A particle in a floor plan of 16 rectangles

A · · · · ·
B C · · · ·
D E F G H ·
I J K L M N
O P · · · ·

The columns are 1, 1, 1, 3, 3 and 1 wide, and the rows, from the top, 1, 1, 2, 1 and 2 high. Bound the lowest eigenvalue λ of the continuum −∇² in the lettered region, with ψ = 0 on its walls. Which shared edges matter most to the lower bound?

Bounds are rounded outwards (lower ones down, upper ones up). Gaps and losses come from the printed bounds.

Enlarging the region lowers λ, so the enclosing 10×7 box gives λ ≥ π²(1/100 + 1/49) ≥ 0.3001. Rounding it into a disc of the same area 35 also lowers it (Faber–Krahn), so λ ≥ 2.4048²π/35 ≥ 0.5190. Along a wall-to-wall chord of length ℓ, the kinetic energy is at least π²/ℓ² per unit probability. Summed over the axis-parallel chords through a point, 1/ℓ² is 1/100 + 1/49 = 149/4900 in I; 1/81 + 1/49 = 130/3969 in D; 1/100 + 1/36 = 17/450 in J; 1/81 + 1/36 = 13/324 in E; 1/100 + 1/9 = 109/900 in K, L and M; 1/81 + 1/9 = 10/81 in F, G and H; and no less in A, B, C, N, O and P. So λ ≥ 149π²/4900 ≥ 0.3001.

The inscribed 9×3 rectangle DEFGHIJKLM gives λ ≤ 10π²/81 ≤ 1.219. A better trial state mixes the normalized ground states of two rectangles, each extended by zero: u₁ on DEFGHIJKLM (9×3, level 1.219) and u₂ on BCDEIJOP (2×6, level 2.742). Where they overlap, (∫uᵢuⱼ, ∫∇uᵢ·∇uⱼ) is (0.166, 0.0659) for u₁u₂. These are rounded to the safe side, and ψ = 10u₁ + u₂ has ∫ψ² ≥ 104.32 and ∫|∇ψ|² ≤ 125.96, so λ ≤ 1.208.

Hersch's method gives each shared edge its own number p, and adds p∫ψ² over that edge to the energy on one side and −p∫ψ² on the other, which changes nothing in total. Each rectangle then separates into intervals with these Robin coefficients at their ends (∞ at walls), and λ is at least the lowest rectangle's level. The table gives each interval's two coefficients and its ground state, with rounded constants and coordinates measured within the rectangle, and adds up the exact levels, each rounded down.

rectangle | x ends: ground state | y ends: ground state | level ≥
A | (∞, ∞): sin(πx) | (−2.97, ∞): sinh(2.95(1−y)) | 9.869 − 8.726 = 1.143
B | (∞, −0.5): sin(1.17x) | (−0.84, 2.97): sinh(0.463(1−y) + 0.16) | 1.358 − 0.215 = 1.143
C | (0.5, ∞): sin(1.84(1−x)) | (−1.65, ∞): sinh(1.49(1−y)) | 3.373 − 2.223 = 1.150
D | (∞, −0.74): sin(0.861x) | (0.25, 0.84): cos(0.644y − 0.37) | 0.740 + 0.414 = 1.154
E | (0.74, −0.04): cos(0.735x − 0.79) | (0.35, 1.65): sin(0.777(2−y) + 0.44) | 0.539 + 0.603 = 1.142
F | (0.04, 0.05): cos(0.299x − 0.13) | (0.54, ∞): sin(1.03(2−y)) | 0.089 + 1.055 = 1.144
G | (−0.05, 0.27): cos(0.221x + 0.22) | (0.6, ∞): sin(1.05(2−y)) | 0.048 + 1.093 = 1.141
H | (−0.27, ∞): sin(0.247(3−x)) | (0.59, ∞): sin(1.04(2−y)) | 0.060 + 1.087 = 1.147
I | (∞, −0.68): sin(0.949x) | (0.72, −0.25): cos(0.500y − 0.96) | 0.900 + 0.250 = 1.150
J | (0.68, 0.14): cos(0.843x − 0.68) | (1.46, −0.35): sin(0.659y + 0.42) | 0.710 + 0.433 = 1.143
K | (−0.14, 0.05): cosh(0.316(1−x) + 0.16) | (∞, −0.54): sin(1.12y) | −0.100 + 1.259 = 1.159
L | (−0.05, 0.28): cos(0.225x + 0.22) | (∞, −0.6): sin(1.05y) | 0.050 + 1.108 = 1.158
M | (−0.28, 2.97): sin(0.132(3−x) + 0.045) | (∞, −0.59): sin(1.06y) | 0.017 + 1.133 = 1.150
N | (−2.97, ∞): sinh(2.95(1−x)) | (∞, ∞): sin(πy) | −8.726 + 9.869 = 1.143
O | (∞, −0.44): sin(1.23x) | (∞, −0.72): sinh(0.600y) | 1.503 − 0.361 = 1.142
P | (0.44, ∞): sin(1.81(1−x)) | (∞, −1.46): sinh(1.45y) | 3.273 − 2.107 = 1.166

Hence λ ≥ 1.141, set by G. Subdividing tightens this. Each row below uses the optimal p on its grid for the lower bound, and Rayleigh–Ritz with piecewise biquadratic functions for the upper one. Graded parts grow as 1:3:5:… from both ends.

parts per side | numbers p | functions | lower | upper | gap/upper | time
1 | 21 | 43 | 1.146 | 1.187 | 3.5% | 9 ms
2 equal | 106 | 213 | 1.159 | 1.177 | 1.5% | 20 ms
4 equal | 468 | 937 | 1.1675 | 1.1749 | 0.63% | 50 ms
8 equal | 1960 | 3921 | 1.1711 | 1.1743 | 0.27% | 0.2 s
8 graded | 1960 | 3921 | 1.1723 | 1.1741 | 0.15% | 0.2 s
16 graded | 8016 | 16033 | 1.17348 | 1.17395 | 0.040% | 1.0 s

The certificate's 1.141 closes 95% of the gap between Faber–Krahn's 0.5190 and the upper bound 1.17395.

The undivided rectangles give 1.146 with optimal p. Here one edge at a time is held at p = 0, a plain Neumann cut, and the others are re-optimized.

edge | size of its best p | λ ≥ | loss
G–L | 0.61 | 0.908 | 0.238
D–E | 0.74 | 1.036 | 0.110
H–M | 0.59 | 1.055 | 0.091
C–E | 1.65 | 1.068 | 0.078
F–K | 0.54 | 1.088 | 0.058
J–P | 1.47 | 1.096 | 0.050
I–J | 0.68 | 1.125 | 0.021
G–H | 0.27 | 1.125 | 0.021
E–J | 0.35 | 1.129 | 0.017
B–D | 0.85 | 1.139 | 0.007
I–O | 0.72 | 1.142 | 0.004
A–B or M–N | 2.97 | 1.143 | 0.003
F–G | 0.05 | 1.143 | 0.003
L–M | 0.29 | 1.143 | 0.003

No other edge costs more than the last row. The largest p, 2.97 at A–B (tied with one other), isn't the most needed: its two rectangles hold 0.1% of the best trial state, and those of G–L hold 51%.